Sums of squares for a spin-½ chain of period two with XYY, YXY and Z terms

Each cell n ∈ ℤ has two spins ½, with Pauli matrices (Xₙ, Yₙ, Zₙ) and (X′ₙ, Y′ₙ, Z′ₙ), and

H = Σₙ [−XₙY′ₙYₙ₊₁ − 0.5 YₙX′ₙYₙ₊₁ + 2 Z′ₙ].

Bound the ground-state energy per cell, e, by writing H as a constant plus squares.

Bounds are rounded outwards (lower ones down, upper ones up), but values after ≈ are rounded to the nearest. Gaps come from the printed numbers.

Term by term, e ≥ −3.5. Anticommuting terms do better: (−X₁Y′₁Y₂ + 2Z′₁)² = 5, which leaves −0.5Y₁X′₁Y₂, so e ≥ −√5 − 0.5 ≥ −2.737.

A square A†A has a nonnegative mean, and a Pauli string's lies in [−1, 1]. Write ≃ for equality once summed over translates.
A = 5 + 4Z′₁ − 3X₁Y′₁Y₂ has A†A = 50 + 40Z′₁ − 30X₁Y′₁Y₂.
B = 5 + 4Z′₁ − 3Y₁X′₁Y₂ has B†B = 50 + 40Z′₁ − 30Y₁X′₁Y₂.
The summand of H is then ≃ (1/30) A†A + (1/60) B†B − 5/2, so e ≥ −5/2 ≈ −2.5000.

A better choice:
C = 11 + 9Z′₁ − 4X₁Y′₁Y₂ − 2Y₁X′₁Y₂ has C†C = 222 + 198Z′₁ + 16Z₁Z′₁ − 88X₁Y′₁Y₂ − 44Y₁X′₁Y₂.
D = 4 − 3Z₂Z′₂ − 2X₁Y′₁Y₂ − Y₁X′₁Y₂ has D†D = 30 + 4Z₁Z′₁ − 24Z₂Z′₂ − 16X₁Y′₁Y₂ − 8Y₁X′₁Y₂ ≃ 30 − 20Z₁Z′₁ − 16X₁Y′₁Y₂ − 8Y₁X′₁Y₂.
The summand of H is then ≃ 0.0101 C†C + 0.0069 D†D − 2.4492 + 0.0002 Z′₁ − 0.0236 Z₁Z′₁ − 0.0008 X₁Y′₁Y₂ − 0.0004 Y₁X′₁Y₂, so e ≥ −2.4492 − 0.0002 − 0.0236 − 0.0008 − 0.0004 = −2.4742.

A better choice:
E = 4 + 6Z′₁ + 4Z′₂ + 6Z′₁Z′₂ + X₂Y′₂Y₃ has E†E = 105 + 96Z′₁ + 104Z′₂ + 96Z′₁Z′₂ + 8X₂Y′₂Y₃ + 12Z′₁X₂Y′₂Y₃ ≃ 105 + 200Z′₁ + 96Z′₁Z′₂ + 8X₁Y′₁Y₂ + 12Z′₁X₂Y′₂Y₃.
F = 4 − 3Z₂Z′₂ − X₁Y′₁Y₂ − Y₁X′₁Y₂ has F†F = 27 + 2Z₁Z′₁ − 24Z₂Z′₂ − 8X₁Y′₁Y₂ − 8Y₁X′₁Y₂ ≃ 27 − 22Z₁Z′₁ − 8X₁Y′₁Y₂ − 8Y₁X′₁Y₂.
G = 11 + 2Z′₁ − 6Z′₁Z′₂ − 3X₁Y′₁Y₂ − 3Y₁X′₁Y₂ − 4X₂Y′₂Y₃ has G†G = 195 + 44Z′₁ − 24Z′₂ + 18Z₁Z′₁ − 132Z′₁Z′₂ − 66X₁Y′₁Y₂ − 66Y₁X′₁Y₂ − 88X₂Y′₂Y₃ − 16Z′₁X₂Y′₂Y₃ ≃ 195 + 20Z′₁ + 18Z₁Z′₁ − 132Z′₁Z′₂ − 154X₁Y′₁Y₂ − 66Y₁X′₁Y₂ − 16Z′₁X₂Y′₂Y₃.
The summand of H is then ≃ 0.0092 E†E + 0.0055 F†F + 0.00669 G†G − 2.41905 + 0.0262 Z′₁ + 0.00058 Z₁Z′₁ − 0.00012 Z′₁Z′₂ + 0.00066 X₁Y′₁Y₂ − 0.01446 Y₁X′₁Y₂ − 0.00336 Z′₁X₂Y′₂Y₃, so e ≥ −2.46443, after subtracting the sizes of the leftover strings.

Matrix-product states of bond dimension χ give e ≤ −2.43449 (χ = 2) and −2.434700 (χ = 4 to 32). From its unrounded means, the best has ⟨E†E⟩ = 0.193, ⟨F†F⟩ = 0.39 and ⟨G†G⟩ = 1.158. With their weights these contribute 0.0018 + 0.0021 + 0.0077 = 0.0116 to its excess of about 0.0297 over −2.46443, and the leftover strings the rest. The best product state found has −2.118034, which puts the correlation energy at about 0.316666. Gaps to −2.434700 below are fractions of that.

A semidefinite program finds the best squares built from all strings, of limited length, in a window of sites (ordered 1, 1′, 2, …), with leftover terms of H bounded by their size:

most factors | most sites spanned | window | strings | e ≥ | gap | time
1 | 1 | 4 | 13 | −3.5 | 336% | 0.02 s
1 | 1 | 12 | 37 | −3.5 | 336% | 0.02 s
2 | 2 | 4 | 40 | −2.465 | 9.6% | 0.03 s
2 | 2 | 10 | 112 | −2.446 | 3.6% | 0.04 s
2 | 3 | 6 | 100 | −2.43641 | 0.54% | 0.06 s
3 | 3 | 4 | 112 | −2.463 | 8.9% | 0.04 s
3 | 3 | 6 | 208 | −2.4359 | 0.38% | 0.1 s
2 | 3 | 10 | 184 | −2.43641 | 0.54% | 0.08 s
3 | 3 | 8 | 304 | −2.43484 | 0.044% | 0.2 s
3 | 3 | 12 | 496 | −2.434710 | 0.0032% | 0.6 s
3 | 4 | 6 | 397 | −2.4359 | 0.38% | 0.3 s
4 | 4 | 6 | 640 | −2.4359 | 0.38% | 1 s
4 | 4 | 8 | 1024 | −2.43484 | 0.044% | 2 s

So −2.434710 ≤ e ≤ −2.434700. The lower bound comes from the row (3, 3, 12), by a separate certificate that is not printed. The row (3, 3, 12) falls from −2.434710 to −2.434725 when the squares may not use YₙY′ₙYₙ₊₁ anywhere. Dropping Z′ₙ, YₙX′ₙYₙ₊₁, Zₙ, the identity, XₙX′ₙYₙ₊₁, ZₙZ′ₙ or XₙY′ₙYₙ₊₁ alone costs at most 0.000007. Other strings, which it uses no more than these, were not tested.

uncertified mean | best row's optimum | trial state
XₙY′ₙYₙ₊₁ | 0.466 | 0.465
YₙX′ₙYₙ₊₁ | 0.491 | 0.491
Z′ₙ | −0.862 | −0.862
ZₙZ′ₙ | 0.862 | 0.862
Z′ₙZ′ₙ₊₁ | 0.726 | 0.726
Z′ₙXₙ₊₁Y′ₙ₊₁Yₙ₊₂ | −0.491 | −0.491